A particle in a convex octagon

The vertices are A(3, 0), B(6, 0), C(8, 2), D(10, 6), E(9, 9), F(1, 8), G(0, 6) and H(0, 1). Bound the lowest eigenvalue λ of the continuum −∇² with hard walls.

Bounds are rounded outwards (lower ones down, upper ones up), and mean energies are rounded up. Gaps and errors come from the printed bounds.

Each side has a linear function d that vanishes on it, and a point's distance from it is d/|∇d|.

side | function | length | value at (4, 4) | length/distance
AB | d₁ = y | 3 | 4 | 3/4
BC | d₂ = y + 6 − x | 2√2 | 6 | 2/3
CD | d₃ = y + 14 − 2x | 2√5 | 10 | 1
DE | d₄ = 36 − 3x − y | √10 | 20 | 1/2
EF | d₅ = x + 63 − 8y | √65 | 35 | 13/7
FG | d₆ = 2x + 6 − y | √5 | 10 | 1/2
GH | d₇ = x | 5 | 4 | 5/4
HA | d₈ = x + 3y − 3 | √10 | 13 | 10/13

The area is S = 71, the perimeter P = 31.923, and the last column adds up to Q = 7.2930. As 7d₁ + d₂ + d₅ = 69, the inradius is R ≤ 69/(7 + √2 + √65) ≤ 4.188. With j = 2.4048255… the first zero of J₀, the classical inequalities for convex regions give:

name | inequality | bound
Hersch | λ ≥ (π/2R)² | 0.1406
Makai | λ ≥ (πP/4S)² | 0.1247
Faber–Krahn | λ ≥ πj²/S | 0.2558
Pólya–Szegő | λ ≤ j²Q/2S | 0.2971
Pólya | λ ≤ (πP/2S)² | 0.4989

Next, |∇ψ|² = (8/9)(∂yψ)² + (1/18)(3∂xψ − ∂yψ)² + (1/18)(3∂xψ + ∂yψ)². The longest chords in these directions are (69/8)×(0, 1) (between B and (6, 69/8)), (20/7)×(3, −1) (between G and (60/7, 22/7)) and (10/3)×(3, 1) (between D and (0, 8/3)). On a chord t×v, the squared derivative along v costs at least π²/t², so λ ≥ π²(512/42849 + 49/7200 + 1/200) ≥ 0.2344.

Barta's bound is the infimum of −∇²φ/φ for a positive φ. With φ = d₁^0.2 d₂^0.5 d₃^0.4 d₄^0.7 d₅^0.9 d₆^0.2 d₇^0.8 d₈^0.7 that ratio is

0.16/d₁² + 0.5/d₂² + 1.2/d₃² + 2.1/d₄² + 5.85/d₅² + 0.8/d₆² + 0.16/d₇² + 2.1/d₈² − 0.2/(d₁d₂) − 0.16/(d₁d₃) + 0.28/(d₁d₄) + 2.88/(d₁d₅) + 0.08/(d₁d₆) − 0.84/(d₁d₈) − 1.2/(d₂d₃) − 1.4/(d₂d₄) + 8.1/(d₂d₅) + 0.6/(d₂d₆) + 0.8/(d₂d₇) − 1.4/(d₂d₈) − 2.8/(d₃d₄) + 7.2/(d₃d₅) + 0.8/(d₃d₆) + 1.28/(d₃d₇) − 0.56/(d₃d₈) − 6.3/(d₄d₅) + 1.4/(d₄d₆) + 3.36/(d₄d₇) + 5.88/(d₄d₈) − 3.6/(d₅d₆) − 1.44/(d₅d₇) + 28.98/(d₅d₈) − 0.64/(d₆d₇) + 0.28/(d₆d₈) − 1.12/(d₇d₈).

Exact Bernstein coefficients on 15 triangles show it to be at least 0.215. At (4.8, 3.6), where d = (3.6, 4.8, 8, 18, 39, 12, 4.8, 12.6), it is 0.2156. This bound is below Faber–Krahn's.

Crouzeix–Raviart elements prove λ₂ ≥ 0.606, so Temple's bound is mean − variance/(0.606 − mean). The trial states are d₁d₂d₃d₄d₅d₆d₇d₈ times a polynomial. The mean energy and variance below belong to the polynomial that is best for Temple, and Rayleigh's upper bound has its own.

degree | terms | mean | variance | Temple | Rayleigh | gap/Rayleigh | time
0 | 1 | 0.3730 | 0.0850 | 0.0081 | 0.3730 | 98% | 8 ms
1 | 3 | 0.32991 | 0.05724 | 0.1225 | 0.3217 | 62% | 9 ms
2 | 6 | 0.3206 | 0.05172 | 0.1393 | 0.2959 | 53% | 10 ms
4 | 15 | 0.3184 | 0.0457 | 0.1594 | 0.2813 | 43% | 20 ms
6 | 28 | 0.3179 | 0.03998 | 0.1791 | 0.2767 | 35% | 30 ms
8 | 45 | 0.31882 | 0.03525 | 0.1960 | 0.2750 | 29% | 50 ms

Lehmann–Goerisch with 1096 quintic finite-element functions gives 0.2737935 ≤ λ ≤ 0.2737940. Measured from the latter, Temple's error at degree 8 is about 65 times Rayleigh's. At C, with 161.6°, ψ grows as r^1.11, but these polynomials as r².